Magnetization steps of spins 3/2 on a Möbius ladder with 5 rungs

All 10 sites have spin s = 3/2. H = Σ J Sᵢ·Sⱼ over 15 bonds:
J = 1 on 1–2, 1–6, 1–10, 2–3, 2–7, 3–4, 3–8, 4–5, 4–9, 5–6, 5–10, 6–7, 7–8, 8–9, 9–10
Bound the lowest energy E(S) of each total spin. With M the total Sᶻ, which M are provably the ground state's in H − hM?

Bounds on E(S) are rounded outwards (lower ones down, upper ones up). Gaps, steps and percentages come from the printed numbers.

The polarized state has E(15) = 15×2.25 = 33.75. A magnon Σ uᵢS⁻ᵢ lowers this by ε if εuᵢ = Σⱼ J sⱼ(uᵢ − uⱼ). Here Σⱼ J sⱼ is 4.5 on every site, which leads to ε(ε − 9)(ε² − (15/2)ε + 45/4)²(ε² − (21/2)ε + 99/4)² = 0. The largest ε is 9. With each spin split into 2s spins 1/2, magnons are bosons whose hard cores and SᶻSᶻ repulsion (J > 0) only raise the energy, so E(15 − k) ≥ 33.75 − 9k, and ε is the saturation field. A mode with this ε has u = 1 on {1,3,5,7,9} and −1 on {2,4,6,8,10}.

For S = 4, split H − 3M into solvable pieces, whose minima add up to a lower bound. S(A) sums the spins on the sites A, and a ⊗ b → c gives the sizes of two spins and of their sum. M′ is a piece's own M:
  0.5 S₁·S₂ − 0.5M′ is least at 3/2 ⊗ 3/2 → 0: 0.5×(−3.75) − 0.5×0 = −1.875; likewise S₁·S₁₀, S₂·S₃, S₃·S₄, S₄·S₅, S₅·S₆, S₆·S₇, S₇·S₈, S₈·S₉ and S₉·S₁₀
  0.5 S(1,5)·S(6,10) − M′ is least at 3 ⊗ 3 → 1: 0.5×(−11) − 1×1 = −6.5; likewise S(1,7)·S(2,6), S(2,8)·S(3,7), S(3,9)·S(4,8) and S(4,10)·S(5,9)
Bonds in several pieces get their full J: 2×0.5 = 1 on 1–2, 1–6 (and bonds equivalent by symmetry). The pieces' fields total 2×1 + 2×0.5 = 3 on every site. The sum is −10×1.875 − 5×6.5 = −51.25, so at M = S, E(S) ≥ −51.25 + 3S.

A moment bound minimizes ⟨H⟩ requiring only ⟨O†O⟩ ≥ 0 for spin polynomials O of a given degree (at degree 3, scalars and vectors on connected sites), and that S² acts as S(S+1) in the moments used. From degree 2 it also uses two facts about a sector's lowest state: ⟨[H, Sᵢ·Sⱼ×Sₖ]⟩ = 0, and ⟨[O, [H, O]]⟩ ≥ 0 for O = Σ c Sᵢ·Sⱼ. At S = 4 the sizes are 5 (<0.1 s), 76 (0.1 s) and 370 (0.5 s) moments. Certified bounds on E(S), with the pieces retuned for each S:
S | multiplets | magnons ≥ | pieces ≥ | degree 1 ≥ | degree 2 ≥ | degree 3 ≥ | trial ≤
14 | 9 | 24.750 | 24.750 | 6.749 | 24.562 | 24.749 | 24.750
13 | 45 | 15.750 | 15.750 | −1.651 | 15.985 | 16.254 | 16.277
12 | 165 | 6.750 | 7.250 | −9.451 | 8.009 | 8.325 | 8.364
11 | 485 | −2.250 | −0.750 | −16.651 | 0.637 | 0.975 | 1.025
10 | 1197 | −11.250 | −8.750 | −23.251 | −6.129 | −5.788 | −5.731
9 | 2553 | −20.250 | −14.750 | −29.251 | −12.286 | −11.958 | −11.898
8 | 4785 | −29.250 | −20.750 | −34.651 | −17.834 | −17.530 | −17.470
7 | 7965 | −38.250 | −26.250 | −39.451 | −22.769 | −22.500 | −22.440
6 | 11,845 | −47.250 | −31.250 | −43.651 | −27.090 | −26.861 | −26.803
5 | 15,753 | −56.250 | −36.250 | −47.251 | −30.797 | −30.609 | −30.555
4 | 18,657 | −65.250 | −39.250 | −50.251 | −33.889 | −33.738 | −33.690
3 | 19,425 | −74.250 | −41.250 | −52.651 | −36.365 | −36.245 | −36.204
2 | 17,225 | −83.250 | −41.250 | −54.451 | −38.223 | −38.124 | −38.092
1 | 11,925 | −92.250 | −41.250 | −55.651 | −39.460 | −39.375 | −39.353
0 | 4269 | −101.250 | −41.250 | −56.251 | −40.075 | −39.994 | −39.984

Relative to the spectrum's width, about 33.75 + 39.984 = 73.734, the worst gaps to the trial energies are 83% for magnons (at S = 0), 7.7% for pieces (at S = 5), 24% for degree 1 (at S = 14), 0.54% for degree 2 (at S = 10) and 0.081% for degree 3 (at S = 7).

M = S is lowest wherever its trial energy − hS is below the lower bound − hS′ of every other spin S′. That proves these steps below saturation:
  M = 0 between h = 0 and −39.375 + 39.984 = 0.609
  M = 1 between h = −39.353 + 39.994 = 0.641 and −38.124 + 39.353 = 1.229
  M = 2 between h = −38.092 + 39.375 = 1.283 and −36.245 + 38.092 = 1.847
  M = 3 between h = −36.204 + 38.124 = 1.92 and −33.738 + 36.204 = 2.466
  M = 4 between h = −33.69 + 36.245 = 2.555 and −30.609 + 33.69 = 3.081
  M = 5 between h = −30.555 + 33.738 = 3.183 and −26.861 + 30.555 = 3.694
  M = 6 between h = −26.803 + 30.609 = 3.806 and −22.5 + 26.803 = 4.303
  M = 7 between h = −22.44 + 26.861 = 4.421 and −17.53 + 22.44 = 4.91
  M = 8 between h = −17.47 + 22.5 = 5.03 and −11.958 + 17.47 = 5.512
  M = 9 between h = −11.898 + 17.53 = 5.632 and −5.788 + 11.898 = 6.11
  M = 10 between h = −5.731 + 11.958 = 6.227 and 0.975 + 5.731 = 6.706
  M = 11 between h = 1.025 + 5.788 = 6.813 and 8.325 − 1.025 = 7.3
  M = 12 between h = 8.364 − 0.975 = 7.389 and 16.254 − 8.364 = 7.89
  M = 13 between h = 16.277 − 8.325 = 7.952 and 24.75 − 16.277 = 8.473
  M = 14 between h = 24.75 − 16.254 = 8.496 and 33.75 − 24.75 = 9
The widest of these, at M = 0, spans 6.8% of the saturation field. The graph is bipartite, so Lieb–Mattis gives S = 0 at h = 0 without any numerics.